The equation of state of the Hubbard model with correlated hopping on a branched chain with four sites per cell

Spin-½ electrons move on an infinite one-dimensional lattice with sites A, B, C and D in each cell. Each cell's bonds, with the far end's cell offset in brackets, are of four types:
  α: A–C
  β: A–D
  γ: B–D
  δ: D–D(1)
Coordination numbers are 2 for A, 1 for B and C, and 4 for D.

  H = Σ_bonds [−t T_ij + κ(X_ij + X_ji)] + Σ_sites U d_i,

with T_ij = Σ_σ (c†_iσ c_jσ + h.c.), n_i = n_i↑ + n_i↓, d_i = n_i↑ n_i↓ and X_ij = Σ_σ (c†_iσ c_jσ + h.c.) n_i,−σ. Here t = 1, κ = 0.4 and U = 5. Let e(n) be the ground-state energy per site at n electrons per site. What do bounds on it prove about the chemical potential, the charge gap at n = 3/4 and phase separation?

Bounds are rounded outwards (lower ones down, upper ones up), and the lines' intercepts down. Percentages come from the printed numbers.

Lower bounds come from Anderson's argument. In a symmetry-averaged state equivalent terms have equal means, so one cell of H − μ Σ n_i has the same mean as any cluster operator h with the same total coefficient for each type of term. That mean is at least the lowest level of h over all particle numbers, or the sum of these if several clusters share h. The coefficients are optimized on the sites A0 B0 C0 D0 (I) and A0 B0 D0 D1 (II), and then on A0 B0 C0 D0 A1 B1 C1 D1, in 5 s a point. Sites are named by position, so B1 is site B of cell 1. Upper bounds are from matrix-product states of bond dimension up to 56. The gap between the two is given relative to the energy that the upper bound gains over uncorrelated sites, filled at random so as to minimize just the on-site terms.

At n = 3/4, with sites numbered from 1 as listed, the coefficients on four sites, at μ = 0.76, round to
  h on I = −T_13 − 0.03 T_24 + 0.4 X_13 + 0.4 X_31 − 0.21 X_14 − 0.25 X_41 − 0.06 X_24 + 0.03 X_42 + 4.64 d_1 + 0.86 d_2 + 5 d_3 + 0.44 d_4 − 0.59 n_1 − 0.03 n_2 − 0.76 n_3 + 0.06 n_4.
  h on II = −T_13 − 0.97 T_23 − T_34 + 0.61 X_13 + 0.65 X_31 + 0.46 X_23 + 0.37 X_32 + 0.43 X_34 + 0.37 X_43 + 0.36 d_1 + 4.14 d_2 + 4.14 d_3 + 0.42 d_4 − 0.17 n_1 − 0.73 n_2 − 0.87 n_3 + 0.05 n_4.
With 0, 1, 2, … electrons the lowest levels are about 0.00, −1.679, −1.724, −1.716, −1.712, −1.17, −0.33, 3.92, 8.30 on I; 0.00, −2.34, −3.198, −3.201, −2.81, −2.36, −1.38, 2.11, 5.62 on II. The proved minima give e ≥ [−1.7237 − 3.2007 + 0.76 × 3]/4 ≥ −0.662. A separate certificate, not shown, has less rounded coefficients, and its own minima over all particle numbers give −0.660.

The table's other lower bounds, including all those on 8 sites, come from separate certificates that are not shown. Unless stated otherwise, what follows uses the better lower bound in each row. Each certificate holds at every density, as a line of slope μ below e(n).
n | lower bound, 4 sites | lower bound, 8 sites | upper bound | uncorrelated sites | gap | the better bound's line
1/4 | −0.553 | −0.530 | −0.473 | 0 | 12% | −0.309 − 0.884n
1/2 | −0.761 | −0.696 | −0.642 | 0 | 8.4% | −0.696
3/4 | −0.660 | −0.597 | −0.544 | 0 | 9.7% | −1.042 + 0.593n
1 | −0.253 | −0.237 | −0.186 | 0 | 27% | −3.448 + 3.211n
5/4 | 0.965 | 0.995 | 1.039 | 1.250 | 21% | −5.317 + 5.049n
3/2 | 2.235 | 2.264 | 2.306 | 2.500 | 22% | −5.388 + 5.101n
7/4 | 3.569 | 3.573 | 3.622 | 3.750 | 38% | −5.618 + 5.252n
Exactly, e(0) = 0 and e(2) = 5.

Since e is convex, its slopes on either side of n lie between those of any chords to a lower and a higher density. The best chords give:
  n = 1/4: μ ≥ (−0.530 − 0)/0.25 ≥ −2.12 and μ ≤ (−0.642 + 0.530)/0.25 ≤ −0.44
  n = 1/2: μ ≥ (−0.696 + 0.473)/0.25 ≥ −0.90 and μ ≤ (−0.544 + 0.696)/0.25 ≤ 0.61
  n = 3/4: μ ≥ (−0.597 + 0.642)/0.25 ≥ 0.18 and μ ≤ (−0.186 + 0.597)/0.25 ≤ 1.65
  n = 1: μ ≥ (−0.237 + 0.544)/0.25 ≥ 1.22 and μ ≤ (2.306 + 0.237)/0.5 ≤ 5.09
  n = 5/4: μ ≥ (0.995 + 0.186)/0.25 ≥ 4.72 and μ ≤ (2.306 − 0.995)/0.25 ≤ 5.25
  n = 3/2: μ ≥ (2.264 + 0.186)/0.5 ≥ 4.90 and μ ≤ (3.622 − 2.264)/0.25 ≤ 5.44
  n = 7/4: μ ≥ (3.573 − 1.039)/0.5 ≥ 5.06 and μ ≤ (5 − 3.573)/0.25 ≤ 5.71
The charge gap at n = 3/4, the jump of the slope, is at most 1.65 − 0.18 = 1.47. Chords cannot show that it is positive.

If two densities coexist, e is linear between them. That rules out these pairs, and any that enclose them:
  0 and 1/2: mixed with weights 1/2 and 1/2, they have energy at least −0.348, but e(1/4) ≤ −0.473;
  1/4 and 3/4: mixed with weights 1/2 and 1/2, they have energy at least −0.564, but e(1/2) ≤ −0.642;
  1/2 and 1: mixed with weights 1/2 and 1/2, they have energy at least −0.467, but e(3/4) ≤ −0.544;
  3/4 and 5/4: mixed with weights 1/2 and 1/2, they have energy at least 0.199, but e(1) ≤ −0.186;
  3/2 and 2: mixed with weights 1/2 and 1/2, they have energy at least 3.632, but e(7/4) ≤ 3.622.

At a given μ the density minimizes e − μn. A line a + sn and a trial value Φ of e − μn then require a + (s − μ)n ≤ Φ.
  At μ = 0.5 the state with n = 3/4 reaches −0.919, so n ≥ (−0.919 + 0.696)/(0 − 0.5) ≥ 0.44 and n ≤ (−0.919 + 3.448)/(3.211 − 0.5) ≤ 0.94.
  At μ = 1.5 the state with n = 1 reaches −1.686, so n ≥ (−1.686 + 1.042)/(0.593 − 1.5) ≥ 0.71 and n ≤ (−1.686 + 5.317)/(5.049 − 1.5) ≤ 1.03.
  At μ = 3 the state with n = 1 reaches −3.186, so n ≥ (−3.186 + 1.042)/(0.593 − 3) ≥ 0.89 and n ≤ (−3.186 + 5.317)/(5.049 − 3) ≤ 1.05.
  At μ = 4 the state with n = 1 reaches −4.186, so n ≥ (−4.186 + 3.448)/(3.211 − 4) ≥ 0.93 and n ≤ (−4.186 + 5.317)/(5.049 − 4) ≤ 1.08.